Saturation field of competing exchange on a planar tiling (3⁶; 3².5²; 5³; 5⁴), J = (0.5, 0.6, 1, −1)

Spins 1/2 sit on an infinite planar tiling with the polygons (3⁶; 3².5²; 5³; 5⁴) around its vertices. Its 2D cell has twelve sites (A, B1 to B3, C1 to C6, D1, D2), and C3(−1,1) is C3 shifted by (−1,1) cells. Each cell's 24 bonds form four symmetry classes:
class 1, J₁ = 0.5: B1–C1, B1–C3(−1,1), B2–C5, B2–C6(0,1), B3–C2(−1,0), B3–C4 (making three-site paths)
class 2, J₂ = 0.6: B1–D1, B1–D2, B2–D1(1,0), B2–D2, B3–D1, B3–D2(0,−1) (making a connected net)
class 3, J₃ = 1: C1–C4, C1–C5, C2–C3, C2–C5, C3–C6, C4–C6 (making hexagons)
class 4, J₄ = −1: A–C1, A–C2, A–C3, A–C4, A–C5, A–C6 (making six-arm stars)
H = Σ J Sᵢ·Sⱼ − h Σ Sᶻᵢ counts each bond once, with ħ = 1. Bound h*, the least h at which the fully polarized state is a ground state.

Bounds are rounded outwards (lower ones down, upper ones up). Gaps come from the printed bounds.

Let p₁, p₂, p₃, p₄ average the singlet projector Π = 1/4 − S·S by class, and n average ν = 1/2 − Sᶻ. A cell's energy exceeds the polarized state's by −3p₁ − 3.6 p₂ − 6p₃ + 6p₄ + 12hn. Since 0 ≤ Πᵢⱼ ≤ νᵢ + νⱼ, and the antiferromagnetic couplings sum to 0 at A, 2.2 at B1, 2.5 at C1 and 1.8 at D1, h* ≤ 2.5.

Give a magnon, or one flipped spin, the amplitudes u = 0, 2, −2, 0, −3, −3, 3, 3, 3, −3, 0, 0 on A, B1, B2, B3, C1, C2, C3, C4, C5, C6, D1, D2, changing sign with each step along the second axis. A bond's Π is then (Δu)²/2, and by class Σ(Δu)² is 2 × 3² + 4 × 5² = 118, 4 × 2² = 16, 6 × 6² = 216 and 6 × 3² = 54. So h* ≥ (0.5 × 118 + 0.6 × 16 + 216 − 54)/(2 × 62) = 1153/620 > 1.859.

This optimized state lies below the polarized one for h under its entry, by interval arithmetic.
state | h* ≥
one magnon, with Bloch phases (120°, −120°) per cell | 1.873
A search for compact bound states of two, three or four magnons found none that beats one magnon.

Spread the coefficients of −3p₁ − 3.6 p₂ − 6p₃ + 6p₄ + 12hn over a cluster to make an operator W, perhaps with added terms whose weights cancel over equivalent places. If W ≥ 0, then summing its symmetry copies shows that no state lies below the polarized one, so h* ≤ h. Here are three of 34 clusters tried with tuned weights, each the best trade-off of bound and simplicity in its size range:
I, a triangle with two of its six neighbours and three further sites: A, C1, C5, B1, B2, D2, D1, D1(1,0)
II, a triangle with four of its six neighbours and three further sites: A, C1, C5, B1, B2, D2, C2, C4, B3, B3(1,0)
III, D1 with its three neighbours and eight further sites: D1, B1, D2, B3, B2(−1,0), C4, C6(−1,1), C1, C3(−1,1), C2(−1,0), C5(−1,0), A(−1,0)
The table has the best h at which a search by Newton's method certified each, to 0.001, with the number of free weights in brackets.
cluster | sites | equal weights | tuned weights | added pair terms | added three-site terms | gap relative to 1.873 | seconds
I | 8 | 1.973 | 1.906 (2) | 1.906 (8) | 1.906 (23) | 1.8% | 1
II | 10 | 2.463 | 1.906 (5) | 1.906 (21) | 1.906 (83) | 1.8% | 2
III | 12 | 2.355 | 1.874 (9) | 1.874 (43) | not run | 0.053% | 2

At h = 1.91, number the sites of I from 1 to 8 and share out these weights evenly:
Π, class 1, total −3: −3 over 2–4, 3–5
Π, class 2, total −3.6: −3.6 over 4–6, 5–6; 0 over 4–7, 5–8
Π, class 3, total −6: −6 over 2–3
Π, class 4, total 6: 6 over 1–2, 1–3
ν, A sites, total 1.91: 1.91 over 1
ν, B sites, total 5.73: 5.73 over 4, 5
ν, C sites, total 11.46: 11.46 over 2, 3
ν, D sites, total 3.82: 3.3 over 6; 0.52 over 7, 8
With 1 to 6 flipped spins, W's lowest levels are 0.012, 0.27, 0.53, 1.3, 3.3, 6.0, and no other sector of flipped spins goes below the least of them. Interval Cholesky factorization proves W ≥ 0.012 outside the polarized state, where it vanishes, so h* ≤ 1.91. The table's 1.906 comes from a separate certificate at that h, with the weights tuned to seven decimals.

The best upper bound is the table's entry for III with tuned weights, whose certificate isn't printed. So 1.873 ≤ h* ≤ 1.874. The two sides are only 0.001 apart.